H in a slab of width 6.5 and in a magnetic field of 0.15, m = −1: a lower bound from the local energy, built term by term

An electron moves at distance r from a nucleus of charge 1 fixed at the origin. A magnetic field of strength 0.15 is parallel to z. In the symmetric gauge, and with spin left out, it adds 0.15²/8 times the squared distance from the axis, and 0.15/2 times the angular momentum about it. A hard wall confines it to −1.5 ≤ z ≤ 5. E is the lowest level with angular momentum −1 about the z axis. In atomic units
  H = −∇²/2 + V, with V = −1/r + 9(r² − z²)/3200 − 3/40.
A large variational calculation gives E ≈ −0.060912 (computed). The task is to prove a lower bound without a basis set.

The configurations are |z| ≤ r with −1.5 ≤ z ≤ 5. The lowest state is unique and has no nodes beyond those that its symmetry forces, so it is χ times a function of r and z, where χ = x − iy. As ∇²χ = 0, ∇²(χf) = χΔf, where Δf = ∇²f + 2∇χ·∇f/χ. Then
  |∇r|² = 1, |∇z|² = 1, ∇r·∇z = z/r, Δr = 4/r, Δz = 0.

The local energy of φ = χ exp(−S) is
  W = Hφ/φ = V + ΔS/2 − |∇S|²/2.
For any state ψ of this form, integration by parts gives ⟨ψ|H − W|ψ⟩ = ∫|∇ψ − ψ∇φ/φ|²/2 ≥ 0, so E ≥ inf W (Barta's inequality). Here S must be finite inside the region. It may have cusps, but no kink across a surface, which would add a delta function to W. W is concave in the coefficients of S, so optimizing them is a convex problem with one constraint for each configuration, and only a few constraints are active. Adding a multiple of f to S changes W at the rate Δf/2 − ∇S·∇f. It can raise the best bound by at most its coefficient times the sum of these rates, weighted by the active constraints' Lagrange multipliers. Limits are for ε → 0⁺. Where W diverges, the constraint is that its leading coefficient is not negative, and the rates are those of that coefficient. The rates use the printed coefficients. Multipliers and optimized values are only computed. The multipliers add up to 1, apart from those where W diverges, and negligible ones are left out. “Proved” means that W ≥ the bound, with its denominators cleared, was verified rigorously for all configurations by Bernstein subdivision. Proved bounds are rounded down, and the gaps and their percentages come from the bounds and E as printed.

Start with S = αr + βz + γ ln(1.5 + z) + δ ln(5 − z), for which
  W = (2α − 1)/r + 9(r² − z²)/3200 − α²/2 − 3/40 − γ/(2(1.5 + z)²) − δ/(2(5 − z)²) − (β + γ/(1.5 + z) − δ/(5 − z))²/2 − αz(β + γ/(1.5 + z) − δ/(5 − z))/r.
With δ = −0.2, γ = −0.37, β = −0.1 and α = 0.64, E ≥ −0.129 is proved, which leaves a gap of 0.068 to the computed E.
At the optimum, the active constraints are:
  (1) r = 3.66, z = 0.07 (at 89° to +z): multiplier 0.5
  (2) r = 3.9, z = 3.8 (at 13° to +z): multiplier 0.42
  (3) r = 0.9, z = −0.9 (along −z): multiplier 0.08
Constraint (3) lies on r = −z, where
  W = (1 − 2α)/z − 3/40 − γ/(2(1.5 + z)²) − δ/(2(5 − z)²) − (α − β − γ/(1.5 + z) + δ/(5 − z))²/2.

Each new term comes from a scan of simple ones, with constants sized from the variational wave function. Every candidate in turn is added, with all the coefficients roughly optimized, and one is picked by how much of the gap it closes, with a penalty for a long Δf. The other candidates shown are sampled afterwards, favouring those that gain, but leaving out any that beat it or nearly tie. Pairs of the candidates shown are tried too, though some may be skipped. A pair is kept only if it looks clearly better than those tried that include the term picked and have no tiny coefficient. The search also tries dropping a term that it added earlier, or changing any constant in it. These tries are reported only when they are adopted.

Round 1. About 80 candidates are tried for a term ηf, including these:
  f = z(r² − z²)/(10 + r)², Δf = 8z/(10 + r)² − 20rz/(10 + r)³ + 20z³/(r(10 + r)³) + 6r²z/(10 + r)⁴ − 6z³/(10 + r)⁴.
  f = z/(5 + r²), Δf = 8r²z/(5 + r²)³ − 14z/(5 + r²)².
  f = z²/(1 + r), Δf = 2/(1 + r) − 8z²/(r(1 + r)²) + 2z²/(1 + r)³.
  f = z⁴/(1 + r), Δf = 12z²/(1 + r) − 12z⁴/(r(1 + r)²) + 2z⁴/(1 + r)³.
With all the coefficients optimized again:
  f | rates at (1), (2), (3) | weighted sum | best η | bound
  z(r² − z²)/(10 + r)² | 0.020, 0.070, −0.030 | 0.037 | 0.27 | −0.122
  z/(5 + r²) | 0.015, −0.022, 0.34 | 0.025 | 0.67 | −0.118
  z²/(1 + r) | 0.22, −0.87, −1.3 | −0.36 | −0.19 | −0.101
  z⁴/(1 + r) | 0.0064, −16, −0.35 | −6.7 | −0.0039 | −0.120
Keep z²/(1 + r), so that S = αr + βz + γ ln(1.5 + z) + δ ln(5 − z) + ηz²/(1 + r).
With η = −0.2, δ = −0.7, γ = −0.9, β = 0.08 and α = 0.55, E ≥ −0.103 is proved, which leaves a gap of 0.042.
At the optimum, the active constraints are:
  (1) r = 3.47, z = 1.12 (at 71° to +z): multiplier 0.88
  (2) r = 4.1, z = 4.1 (along +z): multiplier 0.08
  (3) r = 1, z = −1 (along −z): multiplier 0.04
Constraint (2) lies on r = z, where
  W = (2α − 1)/z − 3/40 + η/(1 + z) − 4ηz/(1 + z)² + ηz²/(1 + z)³ − γ/(2(1.5 + z)²) − δ/(2(5 − z)²) − (α + β + 2ηz/(1 + z) − ηz²/(1 + z)² + γ/(1.5 + z) − δ/(5 − z))²/2.

Round 2. About 80 candidates are tried for a term ζf, including these:
  f = (r² − z²)/(10 + r), Δf = 8/(10 + r) − 8r/(10 + r)² + 8z²/(r(10 + r)²) + 2r²/(10 + r)³ − 2z²/(10 + r)³.
  f = ln(10 + z²), Δf = 2/(10 + z²) − 4z²/(10 + z²)².
  f = ln(10 + r − z), Δf = 4/(r(10 + r − z)) − 2/(10 + r − z)² + 2z/(r(10 + r − z)²).
  f = ln(1 + z²), Δf = 2/(1 + z²) − 4z²/(1 + z²)².
  f = 1/(10 + r − z), Δf = −40/(r(10 + r − z)³).
  f = (r² − z²)/(3 + r)², Δf = 8/(3 + r)² − 16r/(3 + r)³ + 16z²/(r(3 + r)³) + 6r²/(3 + r)⁴ − 6z²/(3 + r)⁴.
The rates are left out, because not all their weighted sums are reliable.
With all the coefficients optimized again:
  f | best ζ | bound
  (r² − z²)/(10 + r) | 0.17 | −0.097
  ln(10 + z²) | 0.24 | −0.097
  ln(10 + r − z) | −5.0 | −0.086
  ln(1 + z²) | −0.0089 | −0.100
  1/(10 + r − z) | 26 | −0.089
  (r² − z²)/(3 + r)² | −1.9 | −0.095
Keep ln(10 + r − z), so that S = αr + βz + γ ln(1.5 + z) + δ ln(5 − z) + ηz²/(1 + r) + ζ ln(10 + r − z).
With ζ = −5, η = −0.23, δ = −0.64, γ = −0.9, β = −0.342 and α = 1.001, E ≥ −0.087 is proved, which leaves a gap of 0.026.
At the optimum, the active constraints are:
  (1) r = 4, z = 1 (at 76° to +z): multiplier 0.844
  (2) r = 3.93, z = 3.93 (along +z): multiplier 0.14
  (3) r = 1.18, z = −1.18 (along −z): multiplier 0.01
  (4) r = 0.1, z = 0 (at 90° to +z): multiplier 0.006
Constraint (4) lies on z = 0, where
  W = (2α − 1)/r − 2γ/9 − δ/50 − 3/40 + 9r²/3200 + η/(1 + r) + 2ζ/(r(10 + r)) − ζ/(10 + r)² − (α + ζ/(10 + r))²/2 − (β + 2γ/3 − δ/5 − ζ/(10 + r))²/2.

Round 3. About 70 candidates are tried for a term κf, including these:
  f = z⁴/(10 + r)², Δf = 12z²/(10 + r)² − 24z⁴/(r(10 + r)³) + 6z⁴/(10 + r)⁴.
  f = z/(5 + r²).
  f = r(r² − z²)/(10 + r), Δf = 16r/(10 + r) − 8z²/(r(10 + r)) − 10r²/(10 + r)² + 10z²/(10 + r)² + 2r³/(10 + r)³ − 2rz²/(10 + r)³.
  f = (r² − z²)/(20 + r²), Δf = 8/(20 + r²) − 18r²/(20 + r²)² + 18z²/(20 + r²)² + 8r⁴/(20 + r²)³ − 8r²z²/(20 + r²)³.
  f = z³/(10 + r)³, Δf = 6z/(10 + r)³ − 30z³/(r(10 + r)⁴) + 12z³/(10 + r)⁵.
  f = ln(1 + r − z), Δf = 4/(r(1 + r − z)) − 2/(1 + r − z)² + 2z/(r(1 + r − z)²).
One more from the sample is left out, because its weighted sum of rates is unreliable.
With all the coefficients optimized again:
  f | rates at (1), (2), (3), (4) | weighted sum | best κ | bound
  z⁴/(10 + r)² | 0.032, −0.71, −0.099, 0 | −0.073 | −0.12 | −0.0791
  z/(5 + r²) | 0.0057, −0.016, 0.45, 0.064 | 0.0075 | 0.46 | −0.0827
  r(r² − z²)/(10 + r) | 0.082, 1.1, 0.42, 0.077 | 0.23 | 0.016 | −0.0836
  (r² − z²)/(20 + r²) | −0.051, 0.11, 0.19, 0.19 | −0.025 | −0.34 | −0.0814
  z³/(10 + r)³ | 0.0012, −0.012, 0.0069, 0 | −0.00060 | −7.5 | −0.0834
  ln(1 + r − z) | −0.086, 0.51, −1.5, 17 | 0.086 | 0.10 | −0.0820
Keep z⁴/(10 + r)², so that S = αr + βz + γ ln(1.5 + z) + δ ln(5 − z) + ηz²/(1 + r) + ζ ln(10 + r − z) + κz⁴/(10 + r)².
With κ = −0.12, ζ = −5, η = −0.22, δ = −0.99, γ = −0.88, β = −0.434 and α = 1.001, E ≥ −0.0796 is proved, which leaves a gap of 0.019.
At the optimum, the active constraints are:
  (1) r = 3.88, z = 1.78 (at 63° to +z): multiplier 0.735
  (2) r = 4.6, z = 0 (at 90° to +z): multiplier 0.2
  (3) r = 4.25, z = 4.25 (along +z): multiplier 0.04
  (4) r = 1.1, z = −1.1 (along −z): multiplier 0.02
  (5) r = 0.1, z = 0 (at 90° to +z): multiplier 0.005
  (6) r = 5, z = 5 − ε (at the wall, along +z): ε²W → −δ²/2 − δ/2, multiplier 0.0073

Round 4. About 70 candidates are tried for a term νf, including these:
  f = ln(1 + r − z).
  f = 1/(1 + r − z), Δf = −4/(r(1 + r − z)³).
  f = ln(5 + r²), Δf = 10/(5 + r²) − 4r²/(5 + r²)².
  f = z³/(1 + r)³, Δf = 6z/(1 + r)³ − 30z³/(r(1 + r)⁴) + 12z³/(1 + r)⁵.
  f = z⁴, Δf = 12z².
  f = ln(2 + r + z), Δf = 4/(r(2 + r + z)) − 2/(2 + r + z)² − 2z/(r(2 + r + z)²).
With all the coefficients optimized again:
  f | rates at (1), (2), (3), (4), (5), (6) | weighted sum | best ν | bound
  ln(1 + r − z) | −0.025, −0.16, 0.47, −1.2, 17, 0 | 0.029 | 0.046 | −0.0785
  1/(1 + r − z) | 0.026, 0.034, −0.47, 0.43, −14, 0 | −0.054 | −0.054 | −0.0783
  ln(5 + r²) | −0.037, −0.10, −0.36, −0.14, 0.98, 0 | −0.059 | −0.19 | −0.0756
  z³/(1 + r)³ | 0.026, 0, −0.25, 0.84, 0, 0 | 0.026 | 0.15 | −0.0773
  z⁴ | 16, 0, −310, −5.9, 0, 0 | −0.76 | no gain (meaning under about 1% of what is left to gain)
  ln(2 + r + z) | −0.046, 0.016, −0.23, 0.91, 9.2, 0 | 0.024 | 0.056 | −0.0784
Keep ln(5 + r²), so that S = αr + βz + γ ln(1.5 + z) + δ ln(5 − z) + ηz²/(1 + r) + ζ ln(10 + r − z) + κz⁴/(10 + r)² + ν ln(5 + r²).
With ν = −0.2, κ = −0.12, ζ = −5, η = −0.22, δ = −0.98, γ = −0.88, β = −0.426 and α = 1.075, E ≥ −0.0759 is proved, which leaves a gap of 0.015.
At the optimum, the active constraints are:
  (1) r = 4.03, z = 2.07 (at 59° to +z): multiplier 0.61
  (2) r = 1.6, z = 0.4 (at 76° to +z): multiplier 0.17
  (3) r = 5.51, z = −0.17 (at 92° to +z): multiplier 0.17
  (4) r = 4.3, z = 4.3 (along +z): multiplier 0.03
  (5) r = 1.1, z = −1.1 (along −z): multiplier 0.02

Round 5. About 70 candidates are tried for a term τf, including these:
  f = (r² − z²)/(20 + r²).
  f = z³, Δf = 6z.
  f = z(r² − z²)/(1 + r)², Δf = 8z/(1 + r)² − 20rz/(1 + r)³ + 20z³/(r(1 + r)³) + 6r²z/(1 + r)⁴ − 6z³/(1 + r)⁴.
  f = z³/(1 + r)³.
  f = ln(20 + r + z), Δf = 4/(r(20 + r + z)) − 2/(20 + r + z)² − 2z/(r(20 + r + z)²).
  f = r², Δf = 10.
With all the coefficients optimized again:
  f | rates at (1), (2), (3), (4), (5) | weighted sum | best τ | bound
  (r² − z²)/(20 + r²) | −0.0159, 0.0711, −0.0573, 0.104, 0.189 | −0.00045 | no gain
  z³ | 3.7, 1.3, −0.46, −68, 5.7 | 0.47 | 0.0019 | −0.0752
  z(r² − z²)/(1 + r)² | −0.22, −0.030, 0.43, 0.61, −1.0 | −0.068 | −0.051 | −0.0740
  z³/(1 + r)³ | 0.017, 0.065, −0.0017, −0.25, 0.84 | 0.030 | 0.17 | −0.0733
  ln(20 + r + z) | −0.0120, 0.0399, 0.00799, −0.0878, 0.0909 | 0.0000053 | no gain
  r² | 0.51, 3.5, −2.8, −7.5, −0.44 | 0.20 | 0.0027 | −0.0753
Keep z³/(1 + r)³, so that S = αr + βz + γ ln(1.5 + z) + δ ln(5 − z) + ηz²/(1 + r) + ζ ln(10 + r − z) + κz⁴/(10 + r)² + ν ln(5 + r²) + τz³/(1 + r)³.
With τ = 0.2, ν = −0.2, κ = −0.14, ζ = −5, η = −0.267, δ = −1, γ = −0.96, β = −0.3937 and α = 1.0767, E ≥ −0.0736 is proved, which leaves a gap of 0.013.
At the optimum, the active constraints are:
  (1) r = 4.32, z = 2.16 (at 60° to +z): multiplier 0.576
  (2) r = 1.44, z = 0.09 (at 86° to +z): multiplier 0.18
  (3) r = 5.38, z = −0.14 (at 91° to +z): multiplier 0.17
  (4) r = 3.83, z = 3.83 (along +z): multiplier 0.07
  (5) r = 1.26, z = −1.26 (along −z): multiplier 0.004
  (6) r = 5, z = 5 − ε (at the wall, along +z): ε²W → −δ²/2 − δ/2, multiplier 0.016

Round 6. About 70 candidates are tried for a term ξf, including these:
  f = z³/(1 + r)², Δf = 6z/(1 + r)² − 20z³/(r(1 + r)³) + 6z³/(1 + r)⁴.
  f = z²/(10 + r)², Δf = 2/(10 + r)² − 16z²/(r(10 + r)³) + 6z²/(10 + r)⁴.
  f = z(r² − z²)/(10 + r)².
  f = z(r² − z²)/(3 + r)², Δf = 8z/(3 + r)² − 20rz/(3 + r)³ + 20z³/(r(3 + r)³) + 6r²z/(3 + r)⁴ − 6z³/(3 + r)⁴.
  f = z⁴.
With all the coefficients optimized again:
  f | rates at (1), (2), (3), (4), (5), (6) | weighted sum | best ξ | bound
  z³/(1 + r)² | 0.091, 0.046, −0.0095, −1.3, 2.9, 0 | −0.020 | −0.064 | −0.0721
  z²/(10 + r)² | −0.000068, 0.0081, 0.0035, −0.031, −0.073, 0 | −0.00045 | −3.4 | −0.0721
  z(r² − z²)/(10 + r)² | −0.024, 0.0063, 0.074, 0.080, −0.040, 0 | 0.0053 | 0.20 | −0.0727
  z(r² − z²)/(3 + r)² | −0.114, 0.0353, 0.250, 0.328, −0.278, 0 | 0.0050 | no gain
  z⁴ | 20, 0.050, 0.11, −110, −24, 0 | 3.8 | 0.0013 | −0.0710
Keep z⁴, so that S = αr + βz + γ ln(1.5 + z) + δ ln(5 − z) + ηz²/(1 + r) + ζ ln(10 + r − z) + κz⁴/(10 + r)² + ν ln(5 + r²) + τz³/(1 + r)³ + ξz⁴.
With ξ = 0.0013, τ = 0.2, ν = −0.27, κ = −0.38, ζ = −4.6, η = −0.23, δ = −0.88, γ = −0.94, β = −0.351 and α = 1.072, E ≥ −0.0714 is proved, which leaves a gap of 0.010.

In all, S = 1.072r − 0.351z − 0.94 ln(1.5 + z) − 0.88 ln(5 − z) − 0.23z²/(1 + r) − 4.6 ln(10 + r − z) − 0.38z⁴/(10 + r)² − 0.27 ln(5 + r²) + 0.2z³/(1 + r)³ + 0.0013z⁴
gives E ≥ −0.0714. The gap is 15% of the first one. Optimized, all the terms give −0.0710, and leaving out one that was added earlier would give:
  without z²/(1 + r): −0.101
  without ln(10 + r − z): −0.089
  without z⁴/(10 + r)²: −0.0756
  without ln(5 + r²): −0.0752
  without z³/(1 + r)³: −0.0754